H₂⁺ at a bond length of 1 in a spheroidal cavity: finding a lower bound with a short, complete proof

An electron moves around two fixed nuclei on the z axis: A, of charge 1, at z = −0.5, and B, of charge 1, at z = 0.5. Its distances are a from A and b from B. A hard wall confines it to a + b ≤ 5. E is the ground-state energy. In atomic units, without the constant Coulomb energy between A and B,
  H = −∇²/2 + V, with V = −1/a − 1/b.
A large variational calculation gives a computed E, which guides the searches but is not used in the proofs. The task is to prove a lower bound without a basis set, and to find an upper bound.

Use the prolate spheroidal coordinates λ = a + b and μ = a − b, and let p = λ² − μ², so that 1 ≤ λ ≤ 5, −1 ≤ μ ≤ 1 and V = −4λ/p. The lowest state is unique and has no nodes, so it is a function of λ and μ that is even in μ. With Δ = ∇²,
  |∇λ|² = 4(λ² − 1)/p, |∇μ|² = 4(1 − μ²)/p, ∇λ·∇μ = 0, Δλ = 8λ/p, Δμ = −8μ/p.

The local energy of φ = exp(−S) is
  W = Hφ/φ = V + ΔS/2 − |∇S|²/2.
For any state ψ of this form, integration by parts gives ⟨ψ|H − W|ψ⟩ = ∫|∇ψ − ψ∇φ/φ|²/2 ≥ 0, so E ≥ inf W (Barta's inequality). Here S must be finite inside the region. It may have cusps, but no kink across a surface, which would add a delta function to W. To be checked by hand, the proof must be short, so allow at most 30 terms in the numerator of W minus a constant, as one fraction in λ and μ. Limits are for ε → 0⁺. Proved bounds are rounded outwards.

A beam search adds simple terms to S one at a time, within that limit, with constants sized from the variational calculation. At each step it keeps up to three forms of S, judged by their gap to the computed E and the length of the numerator, and in all it tries about 170. The steps below retrace the start of the winning form, and show in hindsight that all but the last fall short of the final bound. Each new term is compared with others that are picked afterwards, from those that do clearly worse, or from the best few of those that are too long for the search.

Start with S = αλ + β ln(5 − λ), for which
  W = 4(α − 1)λ/p − 4βλ/(p(5 − λ)) − 2β(λ² − 1)/(p(5 − λ)²) − 2(α − β/(5 − λ))²(λ² − 1)/p.
A search over simple configurations finds a few that bound inf W from above.
  At λ = 1, μ = 1 − ε (at B), εW tends to C₁ = 2α − β/2 − 2, which must not be negative.
  At λ = 4, μ = 1 (on the axis, 1.5 from B), W is W₁ = −2α² + 4αβ − 2β² + 16α/15 − 46β/15 − 16/15.
So inf W ≤ W₁ + 4C₁/3 = −2α² + 4αβ − 2β² + 56α/15 − 56β/15 − 56/15 = −448/225 − 2(15α − 15β − 14)²/225. Whatever the coefficients, that is at most −1.99.

Some candidates for a term γf, with all the coefficients optimized (computed):
  f | terms in the numerator | best γ | inf W
  1/(3 + μ) + 1/(3 − μ) | 28 | −1.5 | −1.45
  ln(λ) | 10 | no gain (meaning under about 1% of what is left to gain)
  ln(2 − μ²) | 18 | 0.20 | −1.50
  μ² | 11 | −0.12 | −1.43
  μ⁶ | 20 | −0.039 | −1.70
The winning form has f = μ², for which Δf = 8(1 − 3μ²)/p, so that S = αλ + β ln(5 − λ) + γμ² and
  W = 4γ(1 − μ²)/p + 4(α − 1)λ/p − 8γμ²/p − 8γ²μ²(1 − μ²)/p − 4βλ/(p(5 − λ)) − 2β(λ² − 1)/(p(5 − λ)²) − 2(α − β/(5 − λ))²(λ² − 1)/p.
A search over simple configurations finds a few that bound inf W from above.
  At λ = 1.5, μ = 0.5 (0.50 from B), W is W₁ = −5α²/4 + 5αβ/7 − 5β²/49 − 3γ²/4 + 3α − 47β/49 + γ/2 − 3.
  At λ = 1.5, μ = 1 (on the axis, 0.25 from B), W is W₂ = −2α² + 8αβ/7 − 8β²/49 + 24α/5 − 376β/245 − 32γ/5 − 24/5.
  At λ = 4, μ = 0 (in the midplane), W is W₃ = −15α²/8 + 15αβ/4 − 15β²/8 + α − 23β/8 + γ/4 − 1.
So inf W ≤ 2W₁/3 + W₂/12 + W₃/4 = −47α²/32 + 169αβ/112 − 863β²/1568 − γ²/2 + 53α/20 − 11651β/7840 − 11γ/80 − 53/20, which is concave. Whatever the coefficients, that is at most −1.421.

Some candidates for a term δf, with all the coefficients optimized (computed):
  f | terms in the numerator | best δ | inf W
  μ²/(1 + λ) | 20 | no gain
  μ²/λ | 19 | 0.010 | −1.431
  1/(3 + μ) + 1/(3 − μ) | 31 | 0.29 | −1.428
  ln(λ) | 13 | −0.016 | −1.431
  λμ² | 15 | no gain
  ln(7 − λ) | 17 | 1.3 | −1.415
  ln(5 + λ² − μ²) | 31 | 0.061 | −1.430
Another candidate within the limit, λ⁴, does better at this step. But the winning form has f = ln(7 − λ), for which Δf = (4(1 − λ²)/(7 − λ)² − 8λ/(7 − λ))/p, so that S = αλ + β ln(5 − λ) + γμ² + δ ln(7 − λ).
The winning form has two more terms, ln(λ) and μ⁴, which raise inf W to about −1.3974 (computed). But no short proof is found beyond this step, so stop here.
This step's optimum has α ≈ 0.751, β ≈ −1.00, γ ≈ −0.120 and δ ≈ 1.26. To leave room to round the coefficients, aim for E ≥ −1.417. No short proof of that is found, so settle for E ≥ −1.42.

Round the coefficients to fractions one at a time, optimizing the rest again. Repeat with larger denominators, and keep the shortest proof found. With S = 0.75λ − ln(5 − λ) − 0.125μ² + 1.25 ln(7 − λ),
  p(V + 1.42) = 1.42λ² − 4λ − 1.42μ²
  pΔS/2 = 3λ + 4λ/(5 − λ) + 2(λ² − 1)/(5 − λ)² − 5λ/(7 − λ) − 2.5(λ² − 1)/(7 − λ)² + 1.5μ² − 0.5
  p|∇S|²/2 = 2(0.75 + 1/(5 − λ) − 1.25/(7 − λ))²(λ² − 1) + 0.125μ²(1 − μ²)
The variables separate, as p(W + 1.42) = F + G with
  F = −λ + 1.42λ² + 4λ/(5 − λ) + 2(λ² − 1)/(5 − λ)² − 5λ/(7 − λ) − 2.5(λ² − 1)/(7 − λ)² − 2(0.75 + 1/(5 − λ) − 1.25/(7 − λ))²(λ² − 1)
  G = −0.5 − 0.045μ² + 0.125μ⁴
Numerically, F is lowest near λ = 1.56, at 0.5116, and G near μ = 0.42, at −0.5040. As p > 0, it is enough to prove F ≥ 0.51 and G ≥ −0.51.
Clearing the denominators of F,
  N = 200(5 − λ)(7 − λ)²(F − 0.51) = 31910 − 58962λ + 39467λ² − 11619λ³ + 1471λ⁴ − 59λ⁵
Put λ = 5 − 4v, with 0 ≤ v ≤ 1. Then
  N = 6400 − 61632v + 193312v² − 195264v³ − 1024v⁴ + 60416v⁵
    Its terms come closest to cancelling near v = 0.86, so try simple squares, including some that are small there, and choose among them by linear programming:
    = (505 + 231v)(6 − 31v + 28v²)²/3 + 103(1 − 4v)²(1 − v)/3 + v(1 − v)²(10 + 11v + 611v² + 150v³)/3 + (1 − v)⁵(917 + 150v)/3
Clearing the denominators of G,
  M = 200(0.51 + G) = 2 − 9μ² + 25μ⁴
Using the symmetry, put μ = 1 − v, with 0 ≤ v ≤ 1. Then
  M = 18 − 82v + 141v² − 100v³ + 25v⁴ = 3(1 − v)(2 − 3v)²/2 + 3(1 − v)²(2 − 3v)² + 2v(1 + v²)(1 − v) + v²/2 + 3v³/2
In the final forms, every term is a product of squares and of factors that are nonnegative in the allowed ranges, so W ≥ −1.42 everywhere, and E ≥ −1.42.

For an upper bound, try ψ = P, with P equal to (5 − λ) times a polynomial. With the parameters optimized (computed), a constant polynomial gives −1.0547. Add up to three more terms, one at a time, for as long as each closes at least 5% of the gap to the computed E and leaves the working short.
For the first of them, seven candidates are tried. The best, and a few of those that do clearly worse, would give:
  μ²: −1.0567
  λ: −1.3304
  λ²: −1.2612
Keep λ.
The other six are tried for the next term, and are listed in the same way:
  μ²: −1.3345
  μ⁴: −1.3336
  λ²: −1.3839
  λ³: −1.3785
  λ²μ²: −1.3340
Keep λ².
The other five are tried for the next term, and are listed in the same way:
  λ²μ²: −1.3846
  μ²: −1.3886
  μ⁴: −1.3876
  λ³: −1.3871
Keep μ².

Take S = 0 and P = (24 − 9λ + λ² + μ²)(5 − λ). By the variational principle E ≤ ⟨WP² + |∇P|²/2⟩/⟨P²⟩, where ⟨X⟩ is the mean of X over the allowed region. Here
  W = V + ΔS/2 − |∇S|²/2 = −4λ/p
  P² = 14400 − 16560λ + 8121λ² + 1200μ² − 2172λ³ − 930λμ² + 334λ⁴ + 278λ²μ² + 25μ⁴ − 28λ⁵ − 38λ³μ² − 10λμ⁴ + λ⁶ + 2λ⁴μ² + λ²μ⁴
  |∇P|²/2 = −2(4761 − 3864λ − 3563λ² + 38μ² + 3696λ³ − 16λμ² − 1189λ⁴ − 136λ²μ² + 101μ⁴ + 168λ⁵ + 56λ³μ² − 40λμ⁴ − 9λ⁶ − 6λ⁴μ² + 3λ²μ⁴)/p
The volume element is proportional to λ² − μ², with μ from 0 to 1 and λ from 1 to 5. Every integrand is then a polynomial.
With the exact means, ⟨P²⟩ ≈ 174.620 and ⟨WP² + |∇P|²/2⟩ ≈ −242.441, which proves E ≤ −1.3883.

Together, −1.42 ≤ E ≤ −1.3883, a window of 0.0317.